Bounds on the magnetization curve of the spin-3/2 Heisenberg antiferromagnet on the J₁–J₂ honeycomb lattice, J = (1, 2/3)

Spins 3/2 sit on the infinite J₁–J₂ honeycomb lattice. Its 2D cell has two sites (A1, A2), and A2(−1,0) is A2 shifted by (−1,0) cells. Each cell's nine bonds form two symmetry classes:
class 1, J₁ = 1: A1–A2, A1–A2(−1,0), A1–A2(0,−1) (first neighbours, making a connected net)
class 2, J₂ = 2/3: A1–A1(1,0), A1–A1(0,1), A1–A1(1,−1), A2–A2(1,0), A2–A2(0,1), A2–A2(1,−1) (second neighbours, making separate nets)
H = Σ J Sᵢ·Sⱼ − h Σ Sᶻᵢ counts each bond once, with ħ = 1. Bound the ground-state energy per site e at every h ≥ 0, and the field h* at which all spins become polarized.

Decimal bounds and ranges are rounded outwards (lower ends down, upper ends up), the cone's coefficient of sin²θ up and its highest h down. Gaps and the trial energy's size come from the rounded bounds.

Let c₁, c₂ be the mean of ⟨S·S⟩ over each class, and m that of ⟨Sᶻ⟩. Then e = (3/2)c₁ + 2c₂ − hm. A piece with total spin T has Tᶻ ≤ T, so any rising line under its levels, plotted against T, is an operator inequality in Tᶻ. Averaged over the piece's symmetry copies, it holds for these means in any state. S₁, S₂, … are a piece's spins as listed, and a sum of spins shares its letter with its quantum number.

The bond A1–A2 has levels −15/4, −11/4, −3/4, 9/4 at T = 0, 1, 2, 3, so c₁ ≥ max[−15/4, 2m − 15/4, 4m − 19/4, 6m − 27/4].
The bond A1–A1(1,0) likewise gives c₂ ≥ max[−15/4, 2m − 15/4, 4m − 19/4, 6m − 27/4].
(a) On the tetrahedron {A1, A2, A1(1,0), A1(0,1)}, T = S₁+S₂+S₃+S₄ gives S₁·S₂ + S₁·S₃ + S₁·S₄ + S₂·S₃ + S₂·S₄ + S₃·S₄ = (1/2)T(T+1) − 15/2. Its lowest level for each T is −15/2, −13/2, −9/2, −3/2, 5/2, 15/2, 27/2 at T = 0, 1, 2, 3, 4, 5, 6, and Tᶻ averages to 4m. So
  3c₁ + 3c₂ ≥ max[−15/2, 4m − 15/2, 8m − 17/2, 12m − 21/2, 16m − 27/2, 20m − 35/2, 24m − 45/2].
(b) On the triangle {A1, A1(1,0), A1(1,−1)}, T = S₁+S₂+S₃ gives S₁·S₂ + S₁·S₃ + S₂·S₃ = (1/2)T(T+1) − 45/8. Its lowest level for each T is −21/4, −15/4, −5/4, 9/4, 27/4 at T = 1/2, 3/2, 5/2, 7/2, 9/2, and Tᶻ averages to 3m. So
  3c₂ ≥ max[−21/4, (9/2)m − 6, (15/2)m − 15/2, (21/2)m − 10, (27/2)m − 27/2].

Minimizing e under these, with c₁ ≤ 9/4, c₂ ≤ 9/4 and |m| ≤ 3/2, gives a broken line:
h | optimal c₁, c₂ | optimal m | e ≥
0 to 2 | −3/4, −7/4 | 0 | −37/8
2 to 11/4 | −19/36, −7/4 | 1/6 | −103/24 − (1/6)h
11/4 to 19/4 | −13/24, −13/8 | 1/4 | −65/16 − (1/4)h
19/4 to 29/4 | −1/4, −5/4 | 1/2 | −23/8 − (1/2)h
29/4 to 37/4 | 1/8, −5/8 | 3/4 | −17/16 − (3/4)h
37/4 to 39/4 | 13/36, −5/12 | 5/6 | −7/24 − (5/6)h
39/4 to 47/4 | 2/3, 1/6 | 1 | 4/3 − h
47/4 to 49/4 | 43/36, 3/4 | 7/6 | 79/24 − (7/6)h
49/4 to 57/4 | 11/8, 9/8 | 5/4 | 69/16 − (5/4)h
above 57/4 | 9/4, 9/4 | 3/2 | 63/8 − (3/2)h
As e is concave in h, and its slope is at least −3/2, only the corners need proof, each by a positive combination of the inequalities. For example:
  h = 0: e = (3/2)(c₁ + c₂) + (1/2)c₂ ≥ −15/4 − 7/8 = −37/8
  h = 37/4: e = (1/2)(3c₁ + 3c₂ − 16m) + (1/4)(2c₂ − 5m) ≥ −27/4 − 5/4 = −8
  h = 57/4: e = (3/2)(c₁ + c₂ − 8m) + (1/4)(2c₂ − 9m) ≥ −45/4 − 9/4 = −27/2

Trial states give upper bounds. In the cone state the spins have azimuth 0° at A1, 0° at A2, advancing by 150° and 210° per cell along the axes, and one polar angle θ. So e ≤ −2.6716 sin²θ + (63/8) cos²θ − (3/2)h cos θ, which is least at cos θ ≈ 0.07111 h, up to 1.
State 1 has all spins up: c₁ = 9/4, c₂ = 9/4 and m = 3/2, so e ≤ 63/8 − (3/2)h.

The pieces are added one at a time below. Gaps are relative to 2.671, the size of the trial energy at h = 0. The last column is what the inequalities allow once e is at most the trial energy, before that is rounded.
h | e ≥ from bonds | with (a) | with (b) | e ≤ | gap | m over its saturated value
0 | −13.125 | −5.625 | −4.625 | −2.671 (cone) | 73% | ≤ 0.36
2.5 | −13.125 | −5.625 | −4.709 | −3.004 (cone) | 64% | ≤ 0.50
5 | −13.125 | −6.125 | −5.375 | −4.004 (cone) | 51% | ≤ 0.62
7.5 | −13.375 | −7.375 | −6.688 | −5.671 (cone) | 38% | 0.12 to 0.75
10 | −14.625 | −9.125 | −8.667 | −8.005 (cone) | 25% | 0.36 to 0.87
12.5 | −15.875 | −11.625 | −11.313 | −11.005 (cone) | 12% | 0.62 to 0.96

Above h = 57/4 the lower bound equals the polarized state's energy, so h* ≤ 57/4. The cone is lower than that state up to h = 14.062. So 14.062 ≤ h* ≤ 14.250.